Barta's rule for the spin-1/2 XXZ model on the complete graph of five sites

The bonds ⟨ij⟩ are 1–2, 1–3, 1–4, 1–5, 2–3, 2–4, 2–5, 3–4, 3–5, 4–5. H = Σ J [SᵢˣSⱼˣ + SᵢʸSⱼʸ + Δ SᵢᶻSⱼᶻ], in the sector whose total Sᶻ is N below its maximum. Does Barta's rule, that E₀ ≥ min Hψ/ψ for positive ψ, apply to the lowest level E₀ of the sector named? Enclose that level.
  (a) N = 2; J = 4; Δ = 2; even under the site swap (1 2)(3 4) and even under the site swap (1 3)(2 4)
  (b) N = 2; J = 4; Δ = −1/2; even under the site swap (1 2)(3 4) and even under the site swap (1 3)(2 4)
  (c) N = 2; J = 4; Δ = −2; even under the site swap (1 2)(3 4) and even under the site swap (1 3)(2 4)

(a) The amplitudes (with their weights) are ψ₁ on ↓↓↑↑↑ (2), ψ₂ on ↓↑↓↑↑ (2), ψ₃ on ↓↑↑↓↑ (2), ψ₄ on ↓↑↑↑↓ (4). The weight w counts the configurations that share an amplitude, up to a sign. H is symmetric for the squared norm Σ wψ², and ⟨H⟩ = Σ wψ(Hψ)/Σ wψ². Now
  (Hψ)₁ = −4ψ₁ + 4ψ₂ + 4ψ₃ + 4ψ₄
  (Hψ)₂ = 4ψ₁ − 4ψ₂ + 4ψ₃ + 4ψ₄
  (Hψ)₃ = 4ψ₁ + 4ψ₂ − 4ψ₃ + 4ψ₄
  (Hψ)₄ = 2ψ₁ + 2ψ₂ + 2ψ₃ + 2ψ₄
The rule needs every off-diagonal element of H to be negative or zero. Around ψ₂ → ψ₁ → ψ₃ → ψ₂ the elements are 4, 4, 4. An odd number are positive, and changing the signs of amplitudes keeps the elements' product. So they cannot all be made negative, and the rule does not apply.

For an upper bound, ψ = (1, −1, 0, 0) has Hψ = (−8, 8, 0, 0) and ⟨H⟩ = (−16 − 16)/(2 + 2) = −8. Yet (1, 1, 1, 1) goes to (8, 8, 8, 8), from which the rule would give the false E₀ ≥ 8.

Making every off-diagonal element negative can only lower E₀, as replacing ψ by |ψ| shows, and then the rule holds. That matrix maps (5, 5, 5, 2) to (−68, −68, −68, −26), so E₀ ≥ −68/5 = −13.6. Completing squares keeps the signs:
  ⟨ψ|H + 8|ψ⟩ = 8(ψ₁ + ψ₂ + ψ₃ + ψ₄)² + 32ψ₄² ≥ 0,
so E₀ ≥ −8. The bounds meet, so E₀ = −8.

(b) Now
  (Hψ)₁ = ψ₁ + 4ψ₂ + 4ψ₃ + 4ψ₄
  (Hψ)₂ = 4ψ₁ + ψ₂ + 4ψ₃ + 4ψ₄
  (Hψ)₃ = 4ψ₁ + 4ψ₂ + ψ₃ + 4ψ₄
  (Hψ)₄ = 2ψ₁ + 2ψ₂ + 2ψ₃ + 7ψ₄
Around ψ₂ → ψ₁ → ψ₃ → ψ₂ the elements are 4, 4, 4, so again the rule does not apply.

For an upper bound, ψ = (1, −1, 0, 0) has Hψ = (−3, 3, 0, 0) and ⟨H⟩ = (−6 − 6)/(2 + 2) = −3. Yet (1, 1, 1, 1) goes to (13, 13, 13, 13), from which the rule would give the false E₀ ≥ 13.

With its off-diagonal elements made negative, H maps (5, 5, 5, 2) to (−43, −43, −43, −16), so E₀ ≥ −43/5 = −8.6. Better,
  ⟨ψ|H + 3|ψ⟩ = 8(ψ₁ + ψ₂ + ψ₃ + ψ₄)² + 32ψ₄² ≥ 0,
so E₀ ≥ −3. The bounds meet, so E₀ = −3.

(c) Now
  (Hψ)₁ = 4ψ₁ + 4ψ₂ + 4ψ₃ + 4ψ₄
  (Hψ)₂ = 4ψ₁ + 4ψ₂ + 4ψ₃ + 4ψ₄
  (Hψ)₃ = 4ψ₁ + 4ψ₂ + 4ψ₃ + 4ψ₄
  (Hψ)₄ = 2ψ₁ + 2ψ₂ + 2ψ₃ + 10ψ₄
Around ψ₂ → ψ₁ → ψ₃ → ψ₂ the elements are 4, 4, 4, so again the rule does not apply.

For an upper bound, ψ = (−1, 1, 0, 0) has Hψ = (0, 0, 0, 0) and ⟨H⟩ = 0/(2 + 2) = 0. Yet (1, 1, 1, 1) goes to (16, 16, 16, 16), from which the rule would give the false E₀ ≥ 16.

With its off-diagonal elements made negative, H maps (5, 5, 5, 2) to (−28, −28, −28, −10), so E₀ ≥ −28/5 = −5.6. Better,
  ⟨ψ|H|ψ⟩ = 8(ψ₁ + ψ₂ + ψ₃ + ψ₄)² + 32ψ₄² ≥ 0,
so E₀ ≥ 0. The bounds meet, so E₀ = 0.